Beyond T2 with three-electron density matrices: dioxirane (CH₂O₂), (8e, 8o)

The model geometry is C2v, with these bond lengths in Å: each C–O 1.37; O1–O2 1.47; each C–H 1.09. Angle: H1–C–O1 117°. Dihedral: H1–C–O1–O2 about −109°. H is the Coulomb Hamiltonian of 8 electrons in the 8 natural orbitals of a ¹A₁ CASSCF/cc-pVDZ solution, with 8 inner orbitals (4 a₁, 1 a₂, 2 b₁, 1 b₂) kept full. This finite model is defined by its integrals in double precision, and its lower bounds say nothing about the continuum.

Orbitals (C2v labels; main atomic weights):
1 (a₁): σ(C–O, C–H); C 2s 46%, H 1s 30%
2 (b₂): σ(C–H); C 2p 54%, H 1s 45%
3 (a₁): σ(C–O); O 2p 51%, C 2p 34%
4 (b₁): σ(C–O); O 2p 64%, C 2p 35%
5 (b₁): σ*(C–O); C 2p 58%, O 2p 32%
6 (a₁): σ*(C–O, C–H); C 2s 47%, O 2p 18%, H 1s 18%
7 (b₂): σ*(C–H); H 1s 52%, C 2p 37%
8 (a₁): σ*(C–O, C–H); C 2p 41%, H 1s 36%, non-valence 10%

The determinant Φ with occupations |22220000⟩ lies at −188.6182 hartree. E is H's lowest singlet eigenvalue, in millihartree (mEh) from there, and −E will be called the correlation energy. How much of the gap that the two-electron conditions leave do the four three-electron conditions close, and which of them matter?

Energy bounds are rounded outwards (lower ones down, upper ones up). The gaps and percentages that follow come from the printed numbers, except the last sentence's shares, which are rounded to add up to 100%.

⟨H⟩ is linear in the one- and two-electron density matrices (the moments), so its minimum under conditions that every state obeys is a lower bound, here certified in interval arithmetic. The minimizing moments are called the optimum. With annihilators a, occupations n = a†a and their total N, ⟨B†B⟩ ≥ 0 for any linear combination B of monomials aa (D), a†a† (Q) or a†a (G). For aaa (T1) or a†aa (T2), the three-electron terms cancel in ⟨B†B + BB†⟩ ≥ 0. The moments are spin-invariant, and obey the sum rules ⟨X(N − 8)⟩ = ⟨XS_z⟩ = 0 for X = 1 or a†a.

Full CI (492 ¹A₁ functions) gives a state Ψ with the leading weights |22220000⟩ 0.954, |22202000⟩ 0.0076, |22111100⟩ 0.0051, |20220020⟩ 0.0039, |11220110⟩ 0.0037, |22111001⟩ 0.0035. Ψ proves E ≤ −93.1159 and is numerically exact, so a lower bound's gap to that is its own slack. With two-electron moments alone:
conditions | E ≥ | gap | gap over −E | seconds
DQG | −106.44 | 13.3241 | 14% | 0.1
DQG+T1 | −95.81 | 2.6941 | 2.9% | 0.3
DQG+T1+T2 | −93.320 | 0.2041 | 0.22% | 1.9

T1 and T2 each ask only that a sum of two squares be positive. With three-electron moments as further unknowns, each square can be held positive alone: ⟨B†B⟩ ≥ 0 for B of type aaa (D3) and a†a†a† (Q3), which add up to T1, and a†aa (E3) and a†a†a (F3), which add up to T2. The sum rules, now also with X = a†a†aa, tie the 56 electron triples to the 28 pairs. The unknowns grow from 352 to 4,488, and the new conditions are matrices of these sizes, by spatial symmetry.
operators | a₁ | a₂ | b₁ | b₂
D3, Q3, spin 1/2 | 52 | 32 | 42 | 42
D3, Q3, spin 3/2 | 12 | 16 | 14 | 14
E3, F3, spin 1/2 | 160 | 96 | 128 | 128
E3, F3, spin 3/2 | 64 | 48 | 56 | 56

Each line below adds some of them to DQG+T1+T2. An eigenvalue is the least value of a condition's mean square over B with coefficients of norm 1, and the last column has those below −10⁻⁵ of the conditions left out, at the optimum found. That optimum is uncertified. Its three-electron moments do not enter ⟨H⟩ and need not be unique, so one violated inequality can sometimes be mended at no cost, even where the whole condition cannot.
added | E ≥ | gap over −E | share of the DQG+T1+T2 gap closed | seconds | eigenvalues
D3 and Q3 | −93.320 | 0.22% | 0% | 62 | E3 −0.00063, F3 −0.00064
E3 | −93.1781 | 0.067% | 70% | 58 | Q3 −0.00035, F3 −0.00060
F3 | −93.1831 | 0.072% | 67% | 56 | D3 −0.00094, E3 −0.0013
E3 and F3 | −93.1353 | 0.021% | 90% | 61 | –
all four | −93.1343 | 0.020% | 91% | 68 | –

With D3 and Q3, the optimum violates F3, for example on orbitals 4 [σ(C–O)], 5 [σ*(C–O)] and 7 [σ*(C–H)]. For B = a†₄↑a†₅↑a₇↓, B†B = (1−n₄↑)(1−n₅↑)n₇↓ = n₇↓ − n₄↑n₇↓ − n₅↑n₇↓ + n₄↑n₅↑n₇↓ has the mean 0.00004 in Ψ, but −0.00002 in that optimum. T2 lets this pass, because the optimum's ⟨BB†⟩ is about 0.0038, which makes up for it. Imposing this inequality alone gains next to nothing.

With E3, the optimum violates F3, for example on orbitals 1 [σ(C–O, C–H)], 2 [σ(C–H)] and 7 [σ*(C–H)]. Take B₁ = a†₁↑a†₇↑a₇↓ and B₂ = a†₁↑a†₂↑a₂↓.
rounded mean of | Ψ | optimum
B₁†B₁ = (1−n₁↑)(1−n₇↑)n₇↓ = n₇↓ − n₁↑n₇↓ − n₇↑n₇↓ + n₁↑n₇↑n₇↓ | 0.00180 | 0.00180
B₂†B₂ = (1−n₁↑)(1−n₂↑)n₂↓ | 0.00021 | 0.00014
B₁†B₂ = (1−n₁↑)a†₂↑a†₇↓a₇↑a₂↓ | −0.00058 | −0.00058
In the last column the cross term's size exceeds the Cauchy–Schwarz limit √(0.00180×0.00014) = 0.00050. For B = B₁ + 3B₂, ⟨B†B⟩ = 0.00180 + 9×0.00014 − 6×0.00058 = −0.00042, against 0.00021 in Ψ. T2 lets this pass, because the optimum's ⟨BB†⟩ is about 0.015, which makes up for it. Imposing this 2×2 block alone gains next to nothing.

With F3, the optimum violates E3, for example on orbitals 5 [σ*(C–O)], 6 [σ*(C–O, C–H)], 7 [σ*(C–H)] and 8 [σ*(C–O, C–H)]. Take B₁ = a†₇↓a₆↑a₅↑ and B₂ = a†₅↓a₈↑a₇↑.
rounded mean of | Ψ | optimum
B₁†B₁ = n₅↑n₆↑(1−n₇↓) = n₅↑n₆↑ − n₅↑n₆↑n₇↓ | 0.0002 | 0.0002
B₂†B₂ = (1−n₅↓)n₇↑n₈↑ | 0.0002 | 0.0002
B₁†B₂ = a†₅↑a†₆↑a₇↓a†₅↓a₈↑a₇↑ = −a†₅↑a†₅↓a†₆↑a₈↑a₇↓a₇↑ | 0.0000 | −0.0007
In the last column the cross term's size exceeds the Cauchy–Schwarz limit √(0.0002×0.0002) = 0.0002. For B = B₁ + B₂, ⟨B†B⟩ = 0.0002 + 0.0002 − 2×0.0007 = −0.0010, against 0.0004 in Ψ. T2 lets this pass, because the optimum's ⟨BB†⟩ is about 0.022, which makes up for it. Imposing this 2×2 block alone gives E ≥ −93.1829, closing 0.3% of the gap of that rung.

The optima can be compared with Ψ. In this selection, n with no arrow counts both spins, and S is an orbital's spin.
rounded mean of | Ψ | all four | DQG+T1+T2 | DQG
n₁ | 1.983 | 1.983 | 1.983 | 1.976
n₂ | 1.978 | 1.978 | 1.978 | 1.976
n₃ | 1.978 | 1.978 | 1.978 | 1.977
n₄ | 1.967 | 1.967 | 1.967 | 1.963
n₅ | 0.032 | 0.032 | 0.033 | 0.037
n₆ | 0.024 | 0.024 | 0.024 | 0.026
n₇, n₈ | 0.019 | 0.019 | 0.019 | 0.023
a†₅↑a†₅↓a₄↓a₄↑ | −0.088 | −0.088 | −0.088 | −0.094
a†₇↑a†₇↓a₂↓a₂↑ | −0.063 | −0.063 | −0.064 | −0.070
a†₆↑a†₆↓a₄↓a₄↑ | −0.036 | −0.036 | −0.036 | −0.042
S₅·S₆ | −0.006 | −0.006 | −0.006 | −0.005
S₃·S₄ | −0.006 | −0.006 | −0.006 | −0.006

So −93.1343 ≤ E ≤ −93.1159. The three-electron conditions divide the gap by about 0.2041/0.0184 = 11, for 36 times the run time. What is left is the sum of the certificate's squares in Ψ. In the one found, before rounding, F3 holds 47%, E3 holds 48%, Q3 holds 3% and the others 2%.